Which solvable potential comes closest to a stretched-exponential well in two dimensions?

In the continuum in two dimensions, H = −∇² + V(r) (ħ = 1, mass ½), with V(r) = −25e^(−√r). With n radial nodes, bound the levels (n = 0, m = 0), (n = 1, m = 0), (n = 0, |m| = 2) and (n = 1, |m| = 1) by pointwise comparison with solvable potentials. Errors, in brackets, are relative to the binding energy.

Bounds are rounded outwards (lower ones down, upper ones up). Errors and the gap come from the printed numbers.

Let U be V plus the centrifugal term. If U − W ≥ c everywhere, min–max puts each level above c plus W's level, and U − W ≤ c puts it below. Each c is proved in interval arithmetic, for rounded parameters. Only some of the forms tried are listed. On each side the last is the best, leaving aside any that barely improves on a simpler one. Errors are measured from the middle of the node count's interval.

For n = 0, m = 0, U = −25e^(−√r) − 0.25/r², and a validated node count gives −10.053 < E < −10.052.
- The Coulomb form, W = s(s − 1)/r² − b/r, has the level −b²/(2n + 2s)². With s = 0.5 and b = 1.43: W = −0.25/r² − 1.43/r and U − W ≥ −9.76, tightest at r ≈ 0.35. Adding −(1.43/1)² ≈ −2.045 gives E ≥ −11.9 (18%).
- From below, the search found no gain from moving s away from 0.5 in the Coulomb form.
- The oscillator form, W = s(s − 1)/r² + b²r², has the level b(4n + 2s + 1). With s = 0.5 and b = 2.25: W = −0.25/r² + 5.0625r² and U − W ≤ −13.29, tightest at r ≈ 0.67. Adding 2.25·2 ≈ 4.50 gives E ≤ −8.7 (13%).
- The Pöschl–Teller form, W = α²s(s − 1)/sinh²(αr) − α²b(b + 1) sech²(αr), has the level −α²(b − s − 2n)² if b > s + 2n. With α = 0.76, s = 0.5 and b = 4.48: W = −0.1444/sinh²(0.76r) − 14.18031104 sech²(0.76r) and U − W ≤ 0.029, tightest at r ≈ 0.59 and ∞. Adding −(0.76·3.98)² ≈ −9.149 gives E ≤ −9.12 (9.3%).
- From above, the search found no gain from moving s away from 0.5 in the oscillator form.
The gap is 28%. This is how far the two best curves lie from U:
r | 0.087 | 0.25 | 0.55 | 0.98 | 1.5
probability inside r | 2% | 15% | 50% | 85% | 98%
Coulomb, below | 7.58 | 0.32 | 0.45 | 1.93 | 3.37
Pöschl–Teller, above | 4.57 | 1.56 | 0.02 | 0.85 | 2.64

For n = 1, m = 0, U = −25e^(−√r) − 0.25/r², and a validated node count gives −5.083 < E < −5.082.
- Coulomb, with s = 0.5 and b = 4.53: W = −0.25/r² − 4.53/r and U − W ≥ −4.668, tightest at r ≈ 0.99. Adding −(4.53/3)² ≈ −2.280 gives E ≥ −6.95 (37%).
- Oscillator, with s = 0.5 and b = 0.717: W = −0.25/r² + 0.514089r² and U − W ≤ −8.132, tightest at r ≈ 2.0. Adding 0.717·6 ≈ 4.302 gives E ≤ −3.83 (25%).
- Pöschl–Teller, with α = 0.35, s = 0.5 and b = 8.32: W = −0.030625/sinh²(0.35r) − 9.498944 sech²(0.35r) and U − W ≤ 0, tightest at r ≈ 1.7 and ∞. Adding −(0.35·5.82)² ≈ −4.149 gives E ≤ −4.14 (19%).
- The trigonometric Rosen–Morse form, W = s(s − 1)α²/sin²(αr) − bα cot(αr), has the level −b²/(2n + 2s)² + α²(n + s)² inside a wall at π/α. With α = 0.63, s = 1.18 and b = 4.35: W = 0.08430156/sin²(0.63r) − 2.7405 cot(0.63r) and U − W ≤ −5.276, tightest at r ≈ 0.28 and 2.4. Adding 1.3734² − (4.35/4.36)² ≈ 0.891 gives E ≤ −4.38 (14%).

For n = 0, |m| = 2, U = −25e^(−√r) + 3.75/r², and a validated node count gives −4.3141 < E < −4.3140.
- Coulomb, with s = 2.5 and b = 7.41: W = 3.75/r² − 7.41/r and U − W ≥ −2.429, tightest at r ≈ 1.7. Adding −(7.41/5)² ≈ −2.196 gives E ≥ −4.63 (7.3%).
- Pöschl–Teller, with α = 0.49, s = 2.14 and b = 4.45: W = 0.58574796/sinh²(0.49r) − 5.82302525 sech²(0.49r) and U − W ≥ −3.0836, tightest at r ≈ 1.0 and 2.4. Adding −(0.49·2.31)² ≈ −1.2812 gives E ≥ −4.365 (1.2%).
- Pöschl–Teller, with α = 0.33, s = 2.5 and b = 8.58: W = 0.408375/sinh²(0.33r) − 8.95118796 sech²(0.33r) and U − W ≤ 0.011, tightest at r ≈ 1.9 and ∞. Adding −(0.33·6.08)² ≈ −4.026 gives E ≤ −4.01 (7.0%).
- Kratzer, with s = 3.97 and b = 17.3: W = 11.7909/r² − 17.3/r and U − W ≤ 0.616, tightest at r ≈ 1.6 and 13. Adding −(17.3/7.94)² ≈ −4.747 gives E ≤ −4.13 (4.3%).
- Trigonometric Rosen–Morse, with α = 0.34, s = 3.09 and b = 9.49: W = 0.74655636/sin²(0.34r) − 3.2266 cot(0.34r) and U − W ≤ −3.0314, tightest at r ≈ 1.1 and 2.4. Adding 1.0506² − (9.49/6.18)² ≈ −1.2543 gives E ≤ −4.285 (0.67%).

For n = 1, |m| = 1, U = −25e^(−√r) + 0.75/r², and a validated node count gives −3.672 < E < −3.671.
- Coulomb, with s = 1.5 and b = 7.47: W = 0.75/r² − 7.47/r and U − W ≥ −2.394, tightest at r ≈ 1.7. Adding −(7.47/5)² ≈ −2.232 gives E ≥ −4.63 (26%).
- Pöschl–Teller, with α = 0.53, s = 1.24 and b = 4.82: W = 0.08359584/sinh²(0.53r) − 7.87991916 sech²(0.53r) and U − W ≥ −3.151, tightest at r ≈ 0.52 and 2.9. Adding −(0.53·1.58)² ≈ −0.701 gives E ≥ −3.86 (5.1%).
- Pöschl–Teller, with α = 0.28, s = 1.5 and b = 9.66: W = 0.0588/sinh²(0.28r) − 8.07328704 sech²(0.28r) and U − W ≤ 0.007, tightest at r ≈ 2.4 and ∞. Adding −(0.28·6.16)² ≈ −2.975 gives E ≤ −2.96 (19%).
- Kratzer, with s = 3.38 and b = 16.7: W = 8.0444/r² − 16.7/r and U − W ≤ 0.563, tightest at r ≈ 1.4 and 14. Adding −(16.7/8.76)² ≈ −3.634 gives E ≤ −3.07 (16%).
- Trigonometric Rosen–Morse, with α = 0.38, s = 2.1 and b = 7.67: W = 0.333564/sin²(0.38r) − 2.9146 cot(0.38r) and U − W ≤ −3.403, tightest at r ≈ 0.62 and 3.1. Adding 1.178² − (7.67/6.2)² ≈ −0.143 gives E ≤ −3.54 (3.6%).

By these comparisons, the step from (n = 1, m = 0) up to (n = 0, |m| = 2) is between 0.01 and 2.7, which proves their order.